7 repelling beads joined by 7 springs

Classical beads a to g move in three dimensions. Each of the springs ab, bc, cd, cg, de, df, ef has the energy r²/2, and each of the 21 pairs of beads adds −ln r, r being their distance. Springs can cross. Enclose the lowest energy E₀.

Bounds are rounded outwards (lower ones down, upper ones up), the best c down, and energies in other dimensions up. Gaps come from the printed bounds.

For any w > 0, −ln r ≥ m(w) − wr²/2 with m = (1 + ln w)/2, and equality at w = 1/r². Giving each pair a weight w leaves Σ m(w) plus a quadratic form in the positions, with the matrix Ω = L − L(w), where L is the springs' graph Laplacian and L(w) that of the weights. So Ω ⪰ 0 proves E₀ ≥ Σ m(w).

Equal weights. The degrees are 1, 2, 3, 3, 2, 2, 1, and det(λ − L) = λ(λ − 3)(λ⁵ − 11λ⁴ + 42λ³ − 66λ² + 39λ − 7). Its lowest nonzero root, 0.3217, must cover the eigenvalue 7w of L(w), so w = 0.04595 (rounded down) and E₀ ≥ −21.85.

Paths. There are 7, 6, 6, 2 pairs at graph distances D = 1, 2, 3, 4. Try w = c/D². By Cauchy–Schwarz a pair's r² is at most D times the sum of r² along a shortest path, so it loads each spring there by c/D, shared equally among such paths. The loads, divided by c, are
cd: 1 + 4/2 + 5/3 + 2/4 = 5.1667
bc: 1 + 3/2 + 4/3 + 2/4 = 4.3333
cg: 1 + 2/2 + 3/3 = 3
ab: 1 + 1/2 + 2/3 + 2/4 = 2.6667
de df: 1 + 1/2 + 2/3 + 1/4 = 2.4167
ef: 1
Loads up to 1 keep Ω ⪰ 0, so c ≈ 0.1935. The unrounded c gives m ≈ −0.3211, −1.0143, −1.4197, −1.7074 and E₀ ≥ −20.27. Testing Ω directly allows c = 0.272, for −16.70.

Free weights. E is convex in the Gram matrix of the beads, so its minimum in 6 dimensions is easy to find, and its unrounded distances give the best w, here rounded down.
pairs | D | r | w | m
ab | 1 | 1.555 | 0.413 | 0.0578
bc | 1 | 2.200 | 0.206 | −0.2899
cd | 1 | 2.526 | 0.156 | −0.4289
cg | 1 | 1.488 | 0.451 | 0.1019
de df | 1 | 1.467 | 0.464 | 0.1161
ef | 1 | 0.916 | 1.19 | 0.5870
ac | 2 | 3.754 | 0.0709 | −0.8232
bd | 2 | 4.568 | 0.0479 | −1.0193
bg | 2 | 2.756 | 0.131 | −0.5163
ce cf | 2 | 3.947 | 0.0641 | −0.8737
dg | 2 | 3.432 | 0.0848 | −0.7337
ad | 3 | 6.087 | 0.0269 | −1.3078
ag | 3 | 4.136 | 0.0584 | −0.9202
be bf | 3 | 5.950 | 0.0282 | −1.2842
eg fg | 3 | 4.765 | 0.044 | −1.0618
ae af | 4 | 7.445 | 0.018 | −1.5087
Ω has the diagonal 0.395, 1.146, 1.988, 1.756, 0.192, 0.192, 0.187, and exact elimination finds only the positive pivots 0.395, 0.273, 0.238, 0.07, 0.001, 0.0005. So E₀ ≥ −14.518. Weights of 14 digits (<0.01 s) give −14.499026, and with the best of 150 descents in 3D,
−14.499026 ≤ E₀ ≤ −14.499025.

Relative to the spring energy, which the virial theorem fixes at 10.5, the gap is 70% with equal weights, 55% with paths, 21% with the best c and under 0.0001% with free weights. The relaxed optimum spans 3 dimensions (numerically), with Σx² = 50.5, 4.45, 0.420 along its principal axes. The best energies found in 1D (−13.6739) and in 2D (−14.4966) obey the same bound.